The quantum defect of the 1s ns series around a charge 4 with an inner particle of mass 9 and charge −1

In atomic units and in the continuum, with a fixed centre, H = p₁²/18 + p₂²/2 − 4/r₁ − 4/r₂ + 1/r₁₂. Write its levels with L = 0 and even parity as −72 + εₙ, for n = 1, 2, …, and bound εₙ.

Final and intermediate bounds are rounded outwards (lower ones down, upper ones up), with their coefficients rounded in the safe direction. Gaps come from the printed bounds.

1. Projection. Let P put particle 1 in e^(−36r), at −72. States orthogonal to P lie above −18 − 8 = −26 even without repulsion. As ⟨r₁²⟩ = 1/432 ≤ 0.0482², Pr₁₂P ≤ √(r² + 0.0482²)P, with r = r₂. By Cauchy–Schwarz 1/r₁₂ ≥ P(Pr₁₂P)⁻¹P, so the εₙ lie above the s levels of V = −4/r + 1/√(r² + 0.0482²).

2. Tangents. With y = r/0.0482, the repulsion is 0.0482f(y)/r², where f = y²/√(1 + y²). Its slope y(y² + 2)/(1 + y²)^(3/2) rises until y = √2 and then stays above 1, so f lies above its tangents of slope at most 1, whose coefficients are rounded down here. Each gives a Coulomb potential with a 1/r² term, which is solved by lowering ℓ and n by some δ. The rows include the best of six tangents tried.
At y = 8/15, the line 0.836y − 0.196 gives V ≥ −3.164/r − 0.00945/r², δ = 0.5 − √(0.5² − 0.0189) ≤ 0.0193 and ε₁ ≥ −3.164²/(2·0.9807²) ≥ −5.205.
At y = 3/4, the line 0.984y − 0.288 gives V ≥ −3.016/r − 0.0139/r², δ = 0.5 − √(0.5² − 0.0278) ≤ 0.0287 and ε₁ ≥ −3.016²/(2·0.9713²) ≥ −4.821.
At y² = (√5 − 1)/2, the line y − 0.301 gives V ≥ −3/r − 0.0146/r², δ = 0.5 − √(0.5² − 0.0292) ≤ 0.0302 and ε₁ ≥ −3²/(2·0.9698²) ≥ −4.785.

3. Trial states. The cloud of e^(−36r) has the potential 1/r − (36 + 1/r)e^(−72r) < 1/r. So outer orbitals of charge 3 give εₙ ≤ −9/(2n²), by min–max. For e^(−3r) the exponential term takes off a further (1/13)³·(36 + 39) ≥ 0.034, so ε₁ ≤ −9/2 − 0.034 = −4.534.

Result: −4.785 ≤ ε₁ ≤ −4.534. Relative to the fully screened binding energy, 9/2, the gaps are 14.9% (slope 0.836), 6.4% (slope 0.984) and 5.6% (slope 1). Higher up, with the best of these lines each time:
−1.160 ≤ −3²/(2·1.9698²) ≤ ε₂ ≤ −9/8 = −1.125
−0.511 ≤ −3²/(2·2.9698²) ≤ ε₃ ≤ −1/2 = −0.5
−0.1822 ≤ −3²/(2·4.9698²) ≤ ε₅ ≤ −9/50 = −0.18
−0.011285 ≤ −3²/(2·19.9698²) ≤ ε₂₀ ≤ −9/800 = −0.01125
Every member's quantum defect lies between 0 and 0.0302.